Spin conditions in density-matrix bounds: carbon suboxide (C₃O₂), (4e, 4o)

The model geometry is linear, with these bond lengths in Å: C1–O1, C3–O2 1.16; C1–C2, C2–C3 1.27. H is the Coulomb Hamiltonian of 4 electrons in the 4 natural orbitals of a CASSCF/cc-pVDZ solution, averaged equally over ³B₁u and ¹Ag, with 15 inner orbitals (6 ag, 1 b₂g, 1 b₃g, 5 b₁u, 1 b₂u, 1 b₃u) kept full. This finite model is defined by its integrals in double precision, and its lower bounds say nothing about the continuum.

Orbitals (D2h labels; main atomic weights):
1 (b₂u), 2 (b₃u): mixed π; C2 2p 57%, O 2p 29%
3 (b₂g), 4 (b₃g): π*(C–O); C1/C3 2p 68%, O 2p 28%

The determinant Φ with occupations |2110⟩ and unpaired spins up lies at −263.1485 hartree. E is H's lowest triplet eigenvalue, in millihartree (mEh) from there, and −E will be called the correlation energy. How much does each way of imposing the spin tighten the lower bound, and can the bounds order the triplet and the singlet of this H?

Energy bounds are rounded outwards (lower ones down, upper ones up), unless marked ≈. The gaps and percentages that follow come from the printed numbers, and are rounded up where marked ≤.

⟨H⟩ is linear in the one- and two-electron density matrices (the moments), so its minimum under conditions that every state obeys is a lower bound, here certified in interval arithmetic. The minimizing moments are called the optimum. With annihilators a, occupations n = a†a and their total N, ⟨B†B⟩ ≥ 0 for any linear combination B of monomials aa (D), a†a† (Q) or a†a (G). For aaa (T1) or a†aa (T2), the three-electron terms cancel in ⟨B†B + BB†⟩ ≥ 0. T2′ is ⟨B†B + CC†⟩ ≥ 0, where C is of type a†aa and B adds single annihilators to it.

Full CI (4 ³B₁u functions) gives a state Ψ with the leading weights |2110⟩ 0.491, |1201⟩ 0.491, |1021⟩ 0.0087, |0112⟩ 0.0087 and occupations 1.483, 1.483, 0.517, 0.517. With such a weight, Φ may lie well above the Hartree–Fock determinant, which would make relative gaps look smaller. Ψ proves E ≤ −19.167 and is numerically exact, so a lower bound's gap to that is its own slack. The lowest singlet (¹Ag, led by |2200⟩ 0.953, |1111⟩ 0.024) is at most −188.104 and the lowest quintet (⁵Ag, led by |1111⟩ 1.00) is at most 182.2.

With only ⟨X(N − 4)⟩ = 0, for X = 1 or a†a, every spin is admitted, so the singlet caps the bound at −188.104. ⟨X(S_z − 1)⟩ = 0 admits every S ≥ 1. ⟨S²⟩ = 2 on spin-averaged moments admits mixtures, such as 2/3 singlet and 1/3 quintet (2/3×0 + 1/3×6 = 2). Those trial states give 2/3×(−188.104) + 1/3×182.2 ≈ −64.7, which is below E and caps that bound. One can also fix ⟨S²⟩ together with any S_z of the triplet. In the top component, S_z = 1, which is Ψ's and has 3 ↑ and 1 ↓ electrons, ⟨S₋S₊⟩ = 2 − 1×2 = 0, so ⟨XS₊⟩ = 0 as well.

Lower bounds on E, with gaps over the correlation energy:
imposed | moments | DQG | DQG+T1 | DQG+T1+T2′ | seconds | ⟨S²⟩ at DQG
no spin | 32 | −189.3 (888%) | −189.2 (887%) | −188.4 (883%) | 0.06/0.07/0.1 | 0.00
S², averaged | 32 | −65.7 (243%) | −65.5 (242%) | −65.5 (242%) | 0.05/0.07/0.1 | 2.00
S_z = 1 alone | 66 | −19.168 (≤ 0.0053%) | −19.168 (≤ 0.0053%) | −19.168 (≤ 0.0053%) | 0.08/0.1/0.3 | 2.00
S², S_z = 0 | 66 | −65.7 (243%) | −65.5 (242%) | −65.5 (242%) | 0.07/0.1/0.2 | 2.00
S², S_z = 1, S₊ | 66 | −19.168 (≤ 0.0053%) | −19.168 (≤ 0.0053%) | −19.168 (≤ 0.0053%) | 0.07/0.1/0.2 | 2.00

The top component closes 99.998% of the averaged DQG gap. In a true triplet, the projection theorem gives that component's n↑, n↓ = n/2 ± 1/2 ⟨s·S⟩ for an orbital with occupation n and spin s. At the DQG optima (uncertified):
orbital | n↑, n↓ in Ψ | top component | averaged n | averaged ⟨s·S⟩ | implied n↑, n↓
1 | 0.991, 0.491 | 0.991, 0.491 | 1.632 | 0.500 | 1.066, 0.566
2 | 0.991, 0.491 | 0.991, 0.491 | 1.632 | 0.500 | 1.066, 0.566
3 | 0.509, 0.009 | 0.509, 0.009 | 0.368 | 0.500 | 0.434, −0.066
4 | 0.509, 0.009 | 0.509, 0.009 | 0.368 | 0.500 | 0.434, −0.066
No triplet has n₁↑ = 1.066, n₂↑ = 1.066, n₃↓ = −0.066 or n₄↓ = −0.066.

With averaged moments, the DQG optimum violates T1, for example on orbitals 1, 2 [mixed π] and 3, 4 [π*(C–O)]. Take B₁ = a₄↓a₂↑a₁↑, B₂ = a₄↑a₂↓a₁↑ and B₃ = a₃↑a₁↓a₁↑ (braces are anticommutators).
rounded mean of | averaged Ψ | DQG
{B₁†, B₁} = n₁↑n₂↑n₄↓ + (1−n₁↑)(1−n₂↑)(1−n₄↓) = 1 − n₁↑ − n₂↑ − n₄↓ + n₁↑n₂↑ + n₁↑n₄↓ + n₂↑n₄↓ | 0.0833 | 0.0610
{B₂†, B₂} = n₁↑n₂↓n₄↑ + (1−n₁↑)(1−n₂↓)(1−n₄↑) | 0.1667 | 0.0552
{B₃†, B₃} = n₁↑n₁↓n₃↑ + (1−n₁↑)(1−n₁↓)(1−n₃↑) | 0.2500 | 0.0176
{B₁†, B₂} = [n₁↑ + (1−n₁↑)]a†₂↑a†₄↓a₄↑a₂↓ = a†₂↑a†₄↓a₄↑a₂↓ | 0.0000 | 0.0576
{B₁†, B₃} = [n₁↑ + (1−n₁↑)]a†₂↑a†₄↓a₃↑a₁↓ = a†₂↑a†₄↓a₃↑a₁↓ | 0.0833 | −0.0112
{B₂†, B₃} = [n₁↑ + (1−n₁↑)]a†₂↓a†₄↑a₃↑a₁↓ = a†₂↓a†₄↑a₃↑a₁↓ | −0.1667 | −0.0019
For B = 2B₁ − 2B₂ + B₃, the last column gives ⟨B†B + BB†⟩ = 4×0.0610 + 4×0.0552 + 0.0176 − 8×0.0576 − 4×0.0112 + 4×0.0019 = −0.0156, against 2.2500 in the averaged Ψ.

The singlet is bounded with averaged moments and ⟨S²⟩ = 0. With the top component's bounds and the two trial energies, that encloses its height above the triplet.
conditions | singlet ≥ | at least | at most
DQG | −189.256 | −189.256 − (−19.167) = −170.089 | −188.104 − (−19.168) = −168.936
DQG+T1 | −189.169 | −189.169 − (−19.167) = −170.002 | −188.104 − (−19.168) = −168.936
DQG+T1+T2′ | −188.365 | −188.365 − (−19.167) = −169.198 | −188.104 − (−19.168) = −168.936
DQG proves that the singlet is the lower of the two in these orbitals, and the last rung pins the splitting to a width of 0.262, or 0.16% of the trial energies' difference.